Local energies of the quantum East model

Each site n ∈ ℤ has a spin ½, with Pauli matrices Xₙ, Yₙ, Zₙ, and

H = Σₙ [−Xₙ + ZₙXₙ₊₁ − 0.5 Zₙ].

Bound the ground-state energy per site, e, by Barta's inequality with Jastrow functions.

Bounds are rounded outwards (lower ones down, upper ones and ⟨H⟩ up). Gaps come from the printed bounds.

No off-diagonal element in the z basis is positive. The ground state is then nonnegative, so for any ψ > 0, e is an average of the local energy Hψ/ψ per site over configurations, and at least its minimum.

For ψ = 1 the local energy is −0.5 on the repeated pattern ↑, −1.5 on ↓, −1 on ↑↓, −5/6 on ↑↑↓, −7/6 on ↑↓↓ and −1.25 on ↑↓↓↓, and a search of all patterns finds nothing lower than −1.5.

For ψ = Πₙ u^((1/2) Zₙ), lowering Zₙ multiplies ψ by u⁻¹.

pattern | local energy | at u = 5/6
↑ | −0.5 | −0.5000
↓ | 0.5 − 2u | −1.1667
↑↓ | −u⁻¹ | −1.2000
↑↑↓ | −1/6 − (2/3)u⁻¹ | −0.9667
↑↓↓ | 1/6 − (2/3)(u⁻¹ + u) | −1.1889
↑↓↓↓ | 0.25 − 0.5u⁻¹ − u | −1.1833

Each piece of the local energy depends on at most two consecutive spins, so a configuration is a path through overlapping words, and the lowest is a cycle. The table shows a few, including the lowest from a search of them all, the pattern ↑↓, so e ≥ −1.2. In units of 1/30, the pieces that depend on a word's last spin and on none later add up to −15 on ↑↑, 15 on ↑↓, −87 on ↓↑, −35 on ↓↓. With V equal to 0 on ↑, −51 on ↓, adding V(word without its first spin) − V(word without its last) brings each to −36 or more.

A matrix-product state of bond dimension 16 gives e ≤ −1.117479. Each row below optimizes one factor for every product of z components of its type. The factors printed above were simplified, so a row of the same type can do better. A gap is the distance to −1.117479 as a fraction of |e| ≈ 1.117479.

products | factors | e ≥ | gap | some lowest patterns | ⟨H⟩ in ψ | time
one site | 1 | −1.187 | 6.2% | ↓, ↑↓ | −1.067 | 0.01 s
pairs, distance ≤ 1 | 2 | −1.187 | 6.2% | ↓, ↑↓, ↑↓↓ | −1.067 | 0.01 s
pairs, distance ≤ 2 | 3 | −1.139 | 1.9% | ↓, ↑↓, ↑↓↓↓ | −1.106 | 0.01 s
pairs, distance ≤ 3 | 4 | −1.139 | 1.9% | ↓, ↑↓, ↑↓↓↓ | −1.106 | 0.01 s
pairs, distance ≤ 4 | 5 | −1.138 | 1.8% | ↓, ↑↓, ↑↓↑↓↓↓ | −1.105 | 0.02 s
pairs, distance ≤ 5 | 6 | −1.138 | 1.8% | ↓, ↑↓, ↑↓↑↓↓↓ | −1.105 | 0.02 s
pairs, distance ≤ 6 | 7 | −1.138 | 1.8% | ↓, ↑↓↑↓↓↓, ↑↑↓↑↓↑↓↓↓ | not computed | 0.08 s
degree ≤ 4, distance ≤ 4 | 15 | −1.11839 | 0.082% | ↓, ↑↓↓↓, ↑↑↓↓↓ | −1.11743 | 0.2 s
degree ≤ 4, distance ≤ 5 | 26 | −1.11796 | 0.043% | ↓, ↑↑↓, ↑↑↑↓ | −1.11743 | 0.5 s

So local energies and that state give −1.11796 ≤ e ≤ −1.117479. The lower bound comes from the optimized factors of the row “degree ≤ 4, distance ≤ 5”, by a separate certificate that is not printed. For comparison, locally translation-invariant density matrices on six spins give e ≥ −1.117480 (0.2 s). Altogether, with those density matrices, −1.117480 ≤ e ≤ −1.117479.